Critical couplings of the well e^(−r) + 12r²e^(−4r), from Birman–Schwinger traces

In the continuum in three dimensions, H = −∇² − g v(r) (ħ = 1, mass ½), with v(r) = e^(−r) + 12r²e^(−4r). Bound states with ℓ = 0 appear at couplings g₁ < g₂ < …. Bound the first two from the sums Tₙ = Σⱼ gⱼ⁻ⁿ, then repeat for v multiplied by e^(−r) and for v multiplied by r.

Bounds are rounded outwards (lower ones down, upper ones up). Percentages come from the printed numbers.

At zero energy the reduced radial function obeys f″ = −g v f. Starting from f(∞) = 1, it is regular when the Jost function D(g) = f(0) vanishes. In f = Σ(−g)ⁿfₙ, with f₀ = 1, each fₙ₊₁ is v fₙ integrated twice from infinity. With D = Σ(−g)ⁿdₙ:

v f₀ = e^(−r) + 12r²e^(−4r)
f₁ = e^(−r) + (9/32 + 3r/4 + 3r²/4)e^(−4r)
d₁ = 1 + 9/32 = 41/32 = 1.28125
v f₁ = e^(−2r) + (9/32 + 3r/4 + 51r²/4)e^(−5r) + (27r²/8 + 9r³ + 9r⁴)e^(−8r)
f₂ = e^(−2r)/4 + (2913/20000 + 219r/500 + 51r²/100)e^(−5r) + (513/32768 + 189r/2048 + 243r²/1024 + 9r³/32 + 9r⁴/64)e^(−8r)
d₂ = 1/4 + 2913/20000 + 513/32768 = 8423537/20480000 ≈ 0.4113055
d₃ ≈ 0.05841843, d₄ ≈ 0.004652905, d₅ ≈ 0.0002367254

Decimals are shown rounded, and later steps use unrounded values. D is the determinant Π(1 − g/gⱼ) of a positive kernel, so T₁ = d₁, T₂ = d₁T₁ − 2d₂, and so on by Newton's identities:

T₂ = 1681/1024 − 8423537/10240000 = 8386463/10240000 ≈ 0.8189905
T₃ ≈ 1.0493316 − 0.5269852 + 0.1752553 ≈ 0.6976017
T₄ ≈ 0.8938022 − 0.3368553 + 0.07484862 − 0.01861162 ≈ 0.6131839
T₅ ≈ 0.5417806

Positivity means Tₙ^(−1/n) < g₁ < Tₙ₋₁/Tₙ. By Bonferroni's inequalities, the first zero of D cut off at order n is a lower bound for odd n and an upper one for even n. A validated node count gives 1.1304704 < g₁ < 1.1304705, and brackets give each printed bound's relative error, from the middle of that interval.

n | Tₙ^(−1/n) | Tₙ₋₁/Tₙ | zero at order n
1 | 0.78 (31%) | none | 0.78 (31%)
2 | 1.104 (2.3%) | 1.57 (39%) | none
3 | 1.1275 (0.26%) | 1.175 (3.9%) | 1.118 (1.1%)
4 | 1.13006 (0.036%) | 1.1377 (0.64%) | 1.13124 (0.068%)
5 | 1.130408 (0.0055%) | 1.1318 (0.12%) | 1.130439 (0.0028%)

Four traces also define a 2×2 Ritz problem, (T₁ − gT₂)(T₃ − gT₄) = (T₂ − gT₃)², or g² − 13.78781g + 14.35036 = 0. Its roots G₁ ≈ 1.13408 and G₂ ≈ 12.654 give g₁ ≤ 1.1341, 2.0 times closer than T₃/T₄, and g₂ ≤ 12.66. Taking G₂⁻⁴ ≈ 0.0000390 out of T₄ raises that trace's bound from 1.130062 to g₁ ≥ 1.130080, which removes 4.4% of its error. Taking G₁⁻² ≈ 0.77752 out of T₂ gives g₂ ≥ 4.91, which is 16% below the node count's g₂ ≈ 5.8373.

For v multiplied by e^(−r):
v f₀ = e^(−2r) + 12r²e^(−5r)
f₁ = e^(−2r)/4 + (72/625 + 48r/125 + 12r²/25)e^(−5r)
d₁ = 1/4 + 72/625 = 913/2500 = 0.3652
v f₁ = e^(−4r)/4 + (72/625 + 48r/125 + 87r²/25)e^(−7r) + (864r²/625 + 576r³/125 + 144r⁴/25)e^(−10r)
f₂ = e^(−4r)/64 + (19938/1500625 + 2076r/42875 + 87r²/1225)e^(−7r) + (1026/390625 + 1512r/78125 + 972r²/15625 + 288r³/3125 + 36r⁴/625)e^(−10r)
d₂ = 1/64 + 19938/1500625 + 1026/390625 ≈ 0.03153802
d₃ ≈ 0.001198541, d₄ ≈ 0.00002554819
T₂ = 833569/6250000 − 1893069889/30012500000 ≈ 0.07029499
T₃ ≈ 0.025671731 − 0.011517686 + 0.003595622 ≈ 0.01774967
T₄ ≈ 0.0064821785 − 0.0022169651 + 0.0004377071 − 0.0001021928 ≈ 0.004600728
Then g² − 51.74714g + 184.3621 = 0, so 3.83970 ≤ g₁ ≤ 3.8491 and, from T₂, 18.9 ≤ g₂ ≤ 47.9.

For v multiplied by r:
v f₀ = r e^(−r) + 12r³e^(−4r)
f₁ = (2 + r)e^(−r) + (9/32 + 27r/32 + 9r²/8 + 3r³/4)e^(−4r)
d₁ = 2 + 9/32 = 73/32 = 2.28125
v f₁ = (2r + r²)e^(−2r) + (9r/32 + 27r²/32 + 201r³/8 + 51r⁴/4)e^(−5r) + (27r³/8 + 81r⁴/8 + 27r⁵/2 + 9r⁶)e^(−8r)
f₂ = (7/8 + r + r²/4)e^(−2r) + (7587/25000 + 115353r/100000 + 39483r²/20000 + 1821r³/1000 + 51r⁴/100)e^(−5r) + (15147/1048576 + 1539r/16384 + 9477r²/32768 + 1107r³/2048 + 1269r⁴/2048 + 27r⁵/64 + 9r⁶/64)e^(−8r)
d₂ = 7/8 + 7587/25000 + 15147/1048576 ≈ 1.192925
d₃ ≈ 0.2670003, d₄ ≈ 0.03294591
T₂ = 5329/1024 − 3908977639/1638400000 ≈ 2.818251
T₃ ≈ 6.429135 − 2.721361 + 0.8010009 ≈ 4.508775
T₄ ≈ 10.2856430 − 3.3619629 + 0.6090944 − 0.1317837 ≈ 7.400991
Then g² − 7.898394g + 4.431006 = 0, so 0.60629 ≤ g₁ ≤ 0.6078 and, from T₂, 3.00 ≤ g₂ ≤ 7.30.

In these two cases node counts give g₁ ≈ 3.84052 and 0.60642, and g₂ ≈ 22.400 and 3.5063, so g₂/g₁ goes from 5.16 to 5.83 and 5.78. Bargmann's 1/T₁ now falls short of g₁ by 29% and 28%, and T₂^(−1/2) by 1.8% and 1.8%.